Seven spin-polarized electrons in a two-dimensional parabolic dot

N = 7 spin-polarized electrons have H = Σ½(pᵢ² + rᵢ²) + ΣV(rᵢⱼ) on ℝ², in oscillator units, with V = 10/r for each of 21 pair distances r. The ratio of the oscillator length to the effective Bohr radius is thus 10. E is the ground-state energy.

Bounds are rounded outwards (lower ones down, upper ones up). Gaps come from the printed numbers.

Filling shells gives 1 × 1 + 2 × 2 + 3 × 3 + 1 × 4 = 18 for V = 0, of which 17 is internal. Keeping fractions x of the internal kinetic energy and y of the trap leaves 17√(xy).

Tangent: convexity in r² gives 1/r ≥ 3/(2 × 4.25) − r²/(2 × 4.25³). Over 21 pairs that uses 7 × 10/4.25³ = 0.91187 of the trap, so E ≥ 1 + 17√0.08813 + 315/4.25, at least 80.16.

Pairs: give them 0.9 of the kinetic energy and 0.99 of the trap, as 1.8p²/7 + 0.99r²/14 + 10/r each. Its levels are certified to be at least 3.8756 in odd states. So E ≥ 1 + 17√(0.1 × 0.01) + 21 × 3.8756 ≥ 82.92. Giving them everything, as Hall and Post do, yields 82.97, which is better.

Onsager: centre a countercharge 7 on the centre of mass, ρ = 0, with surface density ∝ √(5.7² − ρ²). In the plane its potential is at least 5.25π(1 − ρ²/64.98)/5.7, and its self-energy is 14.7π/5.7. Spreading each electron on a sphere of radius 5.7/√21 costs at most √21/5.7. As field energy is positive, ΣV + 0.89060 × ½Σρᵢ² ≥ 10 × (12.153 − 5.628) up to rounding, so E ≥ 1 + 17√0.10940 + 65.250, at least 71.87.

From above, average the C(4, 1) determinants of least quanta at internal frequency Ω. By relative quanta q, with 1/r in units of √(πΩ/2):
q | pairs | ⟨1/r⟩ | product
1 | 211/16 | 1/2 | 6.594
3 | 55/8 | 3/8 | 2.578
5 | 15/16 | 5/16 | 0.293
The sum is 9.465, so the energy is 1 + 8.5(Ω + 1/Ω) + 118.626√Ω, and Ω = 0.26 gives E ≤ 96.39.

Relative to the shift 96.39 − 18, the gaps are 21% for the tangent, 17% for pairs and 31% for Onsager, so 82.97 ≤ E ≤ 96.39.

For other N:
N | free | tangent point | tangent bound | radius | Onsager | Ω | upper
3 | 5 | 3.25 | 16.26 | 4.6 | 11.18 | 0.33 | 18.53
6 | 14 | 4.05 | 60.60 | 5.45 | 52.30 | 0.27 | 72.01
8 | 22 | 4.45 | 101.75 | 5.95 | 94.00 | 0.25 | 123.25
14 | 50 | 5.3 | 270.51 | 7.05 | 277.19 | 0.22 | 336.55